Local energies for the quantum dimer model on a graph of ten sites and 13 bonds

The bonds ⟨ij⟩ are 1–2, 1–3, 2–4, 3–4, 3–5, 4–6, 4–7, 5–7, 5–8, 6–9, 7–9, 7–10, 8–10. The states are the coverings of all sites by disjoint bonds. Each way of re-pairing two dimers has amplitude −t, and adds v to the energy of the covering that allows it. Enclose the lowest eigenvalue E₀ for
  (a) t = 2; v = 1
  (b) t = 3; v = −4
  (c) t = 3; v = −1

Bounds are rounded outwards (lower ones down, upper ones up). Percentages come from the rounded numbers as printed.

(a) No off-diagonal element is positive, so by Perron–Frobenius some ground state is nonnegative and has every symmetry. Up to the site permutation (1 8)(2 10)(3 5)(4 7)(6 9), the amplitudes (with their weights) are ψ₁ on [1–2 3–4 5–7 6–9 8–10] (1), ψ₂ on [1–2 3–4 5–8 6–9 7–10] (2), ψ₃ on [1–2 3–5 4–6 7–9 8–10] (1), ψ₄ on [1–2 3–5 4–7 6–9 8–10] (1), ψ₅ on [1–3 2–4 5–8 6–9 7–10] (1). The weight w counts the configurations that share an amplitude. H is symmetric for the squared norm Σ wψ², and ⟨H⟩ = Σ wψ(Hψ)/Σ wψ². On the amplitudes, H acts as
  (Hψ)₁ = 3ψ₁ − 4ψ₂ − 2ψ₄
  (Hψ)₂ = −2ψ₁ + 2ψ₂ − 2ψ₅
  (Hψ)₃ = ψ₃ − 2ψ₄
  (Hψ)₄ = −2ψ₁ − 2ψ₃ + 2ψ₄
  (Hψ)₅ = −4ψ₂ + 2ψ₅
The row sums are −3, −2, −1, −2, −2, so E₀ ≥ −3 (Gershgorin).

For any positive ψ, the lowest level is a weighted average of the entry-by-entry ratios Hψ/ψ, as the overlap of ψ with that nonnegative ground state shows. So the least ratio is a lower bound (Barta), while ⟨H⟩ is an upper bound. ψ = (6, 5, 3, 5, 5) gives Hψ = (−12, −12, −7, −8, −10), with ratios of about −2, −2.4, −2.33, −1.6, −2. The least gives E₀ ≥ −12/5 = −2.4, and ⟨H⟩ = (−72 − 120 − 21 − 40 − 50)/(36 + 50 + 9 + 25 + 25) = −303/145 ≤ −2.0896.

ψ = (17, 16, 8, 12, 16) gives Hψ = (−37, −34, −16, −26, −32), with ratios of about −2.18, −2.125, −2, −2.17, −2. The least gives E₀ ≥ −37/17 ≥ −2.1765, and ⟨H⟩ = (−629 − 1088 − 128 − 312 − 512)/(289 + 512 + 64 + 144 + 256) = −2669/1265 ≤ −2.1098.

ψ = (79, 73, 36, 56, 71) gives Hψ = (−167, −154, −76, −118, −150), with ratios of about −2.11, −2.11, −2.11, −2.11, −2.11. The least gives E₀ ≥ −167/79 ≥ −2.1140, and ⟨H⟩ = (−13193 − 22484 − 2736 − 6608 − 10650)/(6241 + 10658 + 1296 + 3136 + 5041) ≤ −2.1109.

Hence −2.1140 ≤ E₀ ≤ −2.1109, a gap of 0.10% of the trial energy's depth below the best unsymmetrized configuration (at 1). Numerically (uncertified) E₀ ≈ −2.11099, so the lower bound has 97% of the slack.

(b) Now
  (Hψ)₁ = −12ψ₁ − 6ψ₂ − 3ψ₄
  (Hψ)₂ = −3ψ₁ − 8ψ₂ − 3ψ₅
  (Hψ)₃ = −4ψ₃ − 3ψ₄
  (Hψ)₄ = −3ψ₁ − 3ψ₃ − 8ψ₄
  (Hψ)₅ = −6ψ₂ − 8ψ₅
The row sums are −21, −14, −7, −14, −14, so E₀ ≥ −21.

ψ = (2, 1, 1, 1, 1) gives Hψ = (−33, −17, −7, −17, −14), with ratios −16.5, −17, −7, −17, −14. The least gives E₀ ≥ −17, and ⟨H⟩ = (−66 − 34 − 7 − 17 − 14)/(4 + 2 + 1 + 1 + 1) = −46/3 ≤ −15.3333.

ψ = (16, 8, 2, 7, 6) gives Hψ = (−261, −130, −29, −110, −96), with ratios of about −16.31, −16.25, −14.5, −15.71, −16. The least gives E₀ ≥ −261/16 = −16.3125, and ⟨H⟩ = (−4176 − 2080 − 58 − 770 − 576)/(256 + 128 + 4 + 49 + 36) = −7660/473 ≤ −16.1945.

ψ = (84, 42, 9, 34, 31) gives Hψ = (−1362, −681, −138, −551, −500), with ratios of about −16.21, −16.21, −15.33, −16.21, −16.13. The least gives E₀ ≥ −227/14 ≥ −16.2143, and ⟨H⟩ = (−114408 − 57204 − 1242 − 18734 − 15500)/(7056 + 3528 + 81 + 1156 + 961) ≤ −16.2015.

Hence −16.2143 ≤ E₀ ≤ −16.2015, a gap of 0.30% of the trial energy's depth below the best unsymmetrized configuration (at −12). Numerically E₀ ≈ −16.2020, so the lower bound has 96% of the slack.

(c) Now
  (Hψ)₁ = −3ψ₁ − 6ψ₂ − 3ψ₄
  (Hψ)₂ = −3ψ₁ − 2ψ₂ − 3ψ₅
  (Hψ)₃ = −ψ₃ − 3ψ₄
  (Hψ)₄ = −3ψ₁ − 3ψ₃ − 2ψ₄
  (Hψ)₅ = −6ψ₂ − 2ψ₅
The row sums are −12, −8, −4, −8, −8, so E₀ ≥ −12.

ψ = (3, 2, 1, 2, 2) gives Hψ = (−27, −19, −7, −16, −16), with ratios −9, −9.5, −7, −8, −8. The least gives E₀ ≥ −19/2 = −9.5, and ⟨H⟩ = (−81 − 76 − 7 − 32 − 32)/(9 + 8 + 1 + 4 + 4) = −114/13 ≤ −8.7692.

ψ = (10, 7, 3, 6, 6) gives Hψ = (−90, −62, −21, −51, −54), with ratios of about −9, −8.86, −7, −8.5, −9. The least gives E₀ ≥ −9, and ⟨H⟩ = (−900 − 868 − 63 − 306 − 324)/(100 + 98 + 9 + 36 + 36) = −2461/279 ≤ −8.8207.

ψ = (79, 56, 17, 42, 49) gives Hψ = (−699, −496, −143, −372, −434), with ratios of about −8.85, −8.86, −8.41, −8.86, −8.86. The least gives E₀ ≥ −62/7 ≥ −8.8572, and ⟨H⟩ = (−55221 − 55552 − 2431 − 15624 − 21266)/(6241 + 6272 + 289 + 1764 + 2401) ≤ −8.8462.

Hence −8.8572 ≤ E₀ ≤ −8.8462, a gap of 0.19% of the trial energy's depth below the best unsymmetrized configuration (at −3). Numerically E₀ ≈ −8.8467, so the lower bound has 95% of the slack.